The order of the low levels of He₂H₂⁴⁺ (pair of crossed bonds 3R/2 apart, R = 1.5 bohr)

Two electrons move in the continuum around fixed nuclei: the bonds He(1)–He(2) and H(1)–H(2) have length R and are perpendicular to each other and to the line between their midpoints, which are 3R/2 apart, where R = 1.5. In atomic units Ĥ = h₁ + h₂ + 1/r₁₂, with h = −∇²/2 − 2/r_He(1) − 2/r_He(2) − 1/r_H(1) − 1/r_H(2). Energies omit the nuclear repulsion, 1/1.5 + 4/1.5 + 4·2/2.4875 ≈ 6.549. The point group is C2v, with He(1) at (0.75, 0, −0.75), He(2) at (−0.75, 0, −0.75), H(1) at (0, 0.75, 1.50) and H(2) at (0, −0.75, 1.50). Levels are numbered 1¹A₁, 2¹A₁, … in each sector. How much of their order can be proved?

Bounds are rounded outwards (lower ones down, upper ones up). Gaps come from the printed numbers.

The states of h below −0.87 are counted by the eigenvalues above 1 of its Birman–Schwinger kernel. Expanding that in 2024 Sturmians, with a bound on the rest, shows that eigenvalue number 29 is at most 0.965, so there are only 28: 12×a₁ + 7×b₁ + 6×b₂ + 3×a₂. Gaussian orbitals |i⟩ approximate those, and 2×b₂ + 3×a₁ + 2×b₁ + a₂ more allow for correlation. Bounds on their residuals prove h ≥ Σ eᵢ|i⟩⟨i| − 0.87(1 − P), where P projects on all 36. These are the main ones used below, with their radius about the centre of charge, their mean inverse distance from each kind of centre (which shows where they sit) and their e:

orbital | √⟨r²⟩ | ⟨1/r_He(1)⟩ | ⟨1/r_H(1)⟩ | e
1a₁ | 1.19 | 1.37 | 0.42 | −4.481
1b₁ | 1.36 | 1.43 | 0.40 | −3.607
2a₁ | 1.66 | 0.54 | 0.95 | −2.952
1b₂ | 1.77 | 0.61 | 0.55 | −2.417
3a₁ | 2.1 | 0.62 | 0.53 | −2.090
2b₂ | 2.2 | 0.49 | 0.72 | −1.904
2b₁ | 2.2 | 0.52 | 0.54 | −1.891
4a₁ | 2.4 | 0.56 | 0.41 | −1.869
5a₁ | 2.3 | 0.61 | 0.42 | −1.713

Without repulsion a configuration has its bare energy, the sum of its e. A state with an electron outside P is only known to lie above −4.481 − 0.87 = −5.351, a ceiling on every bound from these orbitals. Bazley's projection restores part of the repulsion: by Cauchy–Schwarz, 1/r₁₂ is at least the operator that is (Q r₁₂ Q)⁻¹ on a set Q of configurations and 0 elsewhere, so that replacement lowers every level. Here Q holds all 1296 products, and the true Ĥ in the same space gives upper bounds (47 s). Each gap is relative to the level's distance below the one-electron ion at −4.477.

level | leading configuration (uncertified) | its bare energy | lower | upper | gap
1¹A₁ | (1a₁)² 95% | −4.481 − 4.481 = −8.962 | −8.055 | −8.004 | 1.4%
1³B₁ | 1a₁ 1b₁ 99% | −4.481 − 3.607 = −8.088 | −7.461 | −7.442 | 0.64%
1¹B₁ | 1a₁ 1b₁ 94% | −4.481 − 3.607 = −8.088 | −6.985 | −6.881 | 4.3%
1³A₁ | 1a₁ 2a₁ 98% | −4.481 − 2.952 = −7.433 | −6.962 | −6.950 | 0.49%
2¹A₁ | 1a₁ 2a₁ 94% | −4.481 − 2.952 = −7.433 | −6.919 | −6.899 | 0.83%
1³B₂ | 1a₁ 1b₂ 95% | −4.481 − 2.417 = −6.898 | −6.377 | −6.362 | 0.80%
3¹A₁ | (1b₁)² 87% | −3.607 − 3.607 = −7.214 | −6.346 | −6.266 | 4.5%
1¹B₂ | 1a₁ 1b₂ 89% | −4.481 − 2.417 = −6.898 | −6.327 | −6.302 | 1.4%
2³B₁ | 1b₁ 2a₁ 96% | −3.607 − 2.952 = −6.559 | −6.101 | −6.088 | 0.81%
2¹B₁ | 1b₁ 2a₁ 82% | −3.607 − 2.952 = −6.559 | −6.101 | −6.087 | 0.87%
2³A₁ | 1a₁ 3a₁ 96% | −4.481 − 2.090 = −6.571 | −6.052 | −6.031 | 1.4%
4¹A₁ | 1a₁ 3a₁ 91% | −4.481 − 2.090 = −6.571 | −5.981 | −5.938 | 2.9%
3³B₁ | 1a₁ 2b₁ 94% | −4.481 − 1.891 = −6.372 | −5.937 | −5.922 | 1.0%
2³B₂ | 1a₁ 2b₂ 94% | −4.481 − 1.904 = −6.385 | −5.936 | −5.913 | 1.6%
3³A₁ | 1a₁ 4a₁ 94% | −4.481 − 1.869 = −6.350 | −5.903 | −5.887 | 1.1%
2¹B₂ | 1a₁ 2b₂ 87% | −4.481 − 1.904 = −6.385 | −5.900 | −5.864 | 2.6%
3¹B₁ | 1a₁ 2b₁ 77% | −4.481 − 1.891 = −6.372 | −5.893 | −5.859 | 2.5%
5¹A₁ | 1a₁ 4a₁ 88% | −4.481 − 1.869 = −6.350 | −5.861 | −5.831 | 2.2%
4³A₁ | 1a₁ 5a₁ 88% | −4.481 − 1.713 = −6.194 | −5.725 | −5.702 | 1.9%

The same calculation puts every other level at −5.691 or above, so exactly 10·1 + 9·3 = 37 states lie lower, counting each level's spin and spatial degeneracy. The proved order is 1¹A₁ < 1³B₁ < {1¹B₁, 1³A₁, 2¹A₁} < 1³B₂ < {3¹A₁, 1¹B₂} < {2³B₁, 2¹B₁} < 2³A₁ < 4¹A₁ < {3³B₁, 2³B₂} < {3³A₁, 2¹B₂, 3¹B₁, 5¹A₁} < 4³A₁, with chains of overlapping enclosures in braces. Within braces, 1³A₁ lies below 2¹A₁; 3³A₁ and 2¹B₂ lie below 5¹A₁. Repulsion puts 1³B₂ below 3¹A₁, although 1a₁ 1b₂ starts 0.316 above (1b₁)².

Separate Temple–Lehmann bounds with correlated Gaussians narrow 1¹A₁ to [−8.009219, −8.0091589], 1³B₁ to [−7.4437861, −7.4437296], 1³A₁ to [−6.951509, −6.951205] and 2¹A₁ to [−6.90163, −6.90134].

Where one configuration makes up at least half of both a triplet and a singlet of the same symmetry, the best of these enclosures test Hund's rule. The means are those of the pure configuration in each spin:

configuration | levels | ⟨r₁₂⟩ | ⟨1/r₁₂⟩ | singlet − triplet | lower level
1a₁ 1b₁ | 1³B₁, 1¹B₁ | 1.73, 1.02 | 0.652, 1.33 | [0.4587296, 0.5627861] | triplet
1a₁ 2a₁ | 1³A₁, 2¹A₁ | 2.27, 2.14 | 0.496, 0.581 | [0.049575, 0.050169] | triplet
1a₁ 1b₂ | 1³B₂, 1¹B₂ | 2.06, 1.88 | 0.566, 0.680 | [0.035, 0.075] | triplet
1b₁ 2a₁ | 2³B₁, 2¹B₁ | 2.32, 2.30 | 0.487, 0.526 | [−0.013, 0.014] | undecided
1a₁ 3a₁ | 2³A₁, 4¹A₁ | 2.17, 2.03 | 0.557, 0.683 | [0.050, 0.114] | triplet
1a₁ 2b₁ | 3³B₁, 3¹B₁ | 2.50, 2.49 | 0.466, 0.512 | [0.029, 0.078] | triplet
1a₁ 2b₂ | 2³B₂, 2¹B₂ | 2.47, 2.42 | 0.471, 0.520 | [0.013, 0.072] | triplet
1a₁ 4a₁ | 3³A₁, 5¹A₁ | 2.39, 2.34 | 0.492, 0.585 | [0.026, 0.072] | triplet